Enclosing the natural occupation numbers of proflavine

Proflavine, C₁₃H₁₁N₃, has the SMILES Nc1ccc2cc3ccc(N)cc3nc2c1, whose order numbers its heavy atoms. It is held planar, with these (y, z) in Å and their images under y → −y: N1 (4.80, 1.27), C2 (3.60, 0.58), C3 (3.64, −0.85), C4 (2.49, −1.58), C5 (1.21, −0.94), C6 (0, −1.64), C12 (−2.38, 1.23), C13 (−1.16, 0.51), N14 (0, 1.19), H on N1 (4.81, 2.28), H on N1 (5.68, 0.79). The other hydrogens lie on the outer bisectors, with C–H = 1.09 Å. Ĥ is the Coulomb Hamiltonian of 6 of its 18 valence π electrons (104 electrons in all are frozen) in 10 orbitals: π₇² π₈² π₉² of Hartree–Fock (RHF) in 6-31G, and the 7 virtual π combinations closest to the STO-3G space. Its rounded integrals define a finite-basis problem, not the continuum one. Energies are in mEh, with totals counted from E(RHF) = −661.806 Eh. The Fock levels are π₇ −337 (17% each on C12 and C16), π₈ −268 (17% each on C5 and C7), π₉ −254, π₁₀ 128 (25% on C6), π₁₁ 208 (20% each on C13 and C15), π₁₂ 248 (18% each on C4 and C8), π₁₃ 309 (17% on N14), π₁₄ 334 (18% each on C10 and C2), π₁₅ 448 (12% each on C10 and C2) and π₁₆ 522. Percentages are uncertified weights of orbitals on atoms and, below, of vectors in excitations i → a of the RHF determinant (only the largest are listed).

ψ is the lowest of 2500 ¹A₁ states (in C₂v), and n₁ ≥ … ≥ n₁₀ are the eigenvalues of its spin-summed one-electron density matrix. Given sharp floors L under its energy and β under the next level, bound them from the energies E and occupations of trial states φ: the normalized Møller–Plesset wavefunctions through a given order. Bounds are rounded outwards. Widths are taken from the printed bounds; other table entries, intermediate steps and diagnostics use unrounded values.

As an exception, sums of occupations come from their rounded bounds. The margin (±) from Weyl's inequality is rounded up.

The second ¹A₁ level (83% π₉ → π₁₀), rounded down, is β = 187. A verified Cholesky factorization of Ĥ − β plus a rank-one term proves that only ψ lies below it (this step needs the whole matrix, and is not timed below). A converged Temple bound gives L ≈ −40.393491. By Eckart, the angle between φ and ψ has sin²θ ≤ (E − L)/(β − L). Half of any orbital's occupation is a probability, sin²α, and no measurement separates two states by more than their angle, so α moves by at most θ. By min–max this holds for each n_k.

Order 2 lies 0.84931 above L, so θ ≤ arcsin √(0.84931/227.393) ≈ 0.06116. Its n₄ = 0.0276 has α = 0.1178, so ψ's lies between 2 sin²(0.1178 − θ) and 2 sin²(0.1178 + θ), in [0.006, 0.064]. Its n₃ = 1.9650 has α = 1.4381, so ψ's lies between 2 sin²(1.4381 − θ) and 2 sin²(1.4381 + θ), in [1.925, 1.990]. Weyl's inequality with the trace distance gives only n₄ = 0.0276 ± 0.123, which does not even prove it positive. The last column divides by the uncertified true n₄ = 0.0389.
φ | dimension | ms to find φ | E − L | θ ≤ | true θ (uncertified) | n₃ of φ | of ψ | n₄ of φ | of ψ | width/n₄
RHF | 1 | <0.1 | 40.4 | 0.436 | 0.24 | 2 | [1.644, 2] | 0 | [0, 0.356] | 9.2
order 1 | 132 | 4 | 4.61 | 0.143 | 0.089 | 1.9775 | [1.878, 2] | 0.0168 | [0, 0.109] | 2.8
order 2 | 1514 | 7 | 0.849 | 0.0612 | 0.041 | 1.9650 | [1.925, 1.990] | 0.0276 | [0.006, 0.064] | 1.5
order 3 | 2500 | 10 | 0.192 | 0.0291 | 0.020 | 1.9589 | [1.940, 1.974] | 0.0334 | [0.020, 0.050] | 0.77
order 4 | 2500 | 12 | 0.0470 | 0.0144 | 0.010 | 1.9562 | [1.947, 1.965] | 0.0361 | [0.028, 0.045] | 0.44
order 6 | 2500 | 17 | 0.00309 | 0.00369 | 0.0026 | 1.9543 | [1.9520, 1.9565] | 0.0382 | [0.0362, 0.0403] | 0.11
order 8 | 2500 | 21 | 0.000215 | 0.000973 | 0.00069 | 1.9538 | [1.9532, 1.9545] | 0.0387 | [0.0381, 0.0393] | 0.031

With order 8's θ ≤ 0.000973:
occupation | φ's natural orbital | in φ | α | in ψ
n₁ | 96% π₇ | 1.96983 | 1.44767 | [1.96935, 1.97031]
n₂ | 96% π₈ | 1.96744 | 1.44286 | [1.96694, 1.96794]
n₃ | 100% π₉ | 1.95383 | 1.41826 | [1.9532, 1.9545]
n₄ | 86% π₁₀ | 0.03871 | 0.13958 | [0.0381, 0.0393]
n₅ | 84% π₁₂ | 0.02786 | 0.11830 | [0.02740, 0.02832]
n₆ | 91% π₁₁ | 0.02286 | 0.10712 | [0.02245, 0.02328]
n₇ | 92% π₁₃ | 0.00869 | 0.06597 | [0.00843, 0.00895]
n₈ | 85% π₁₄ | 0.00636 | 0.05642 | [0.00614, 0.00658]
n₉ | 93% π₁₅ | 0.00302 | 0.03887 | [0.00287, 0.00318]
n₁₀ | 91% π₁₆ | 0.00140 | 0.02644 | [0.00129, 0.00151]

The weak occupations, from n₄ on, add up to [0.1066, 0.1112], while 6 less the others gives [0.1072, 0.1106]. Between 0.02 and 1.98, a common rule for choosing active orbitals, lie n₁ to n₆, and provably no others. Lowering L by 0.1 would widen n₄ to [0.027, 0.052], by 1 to [0.010, 0.084] and by 10 to [0, 0.231].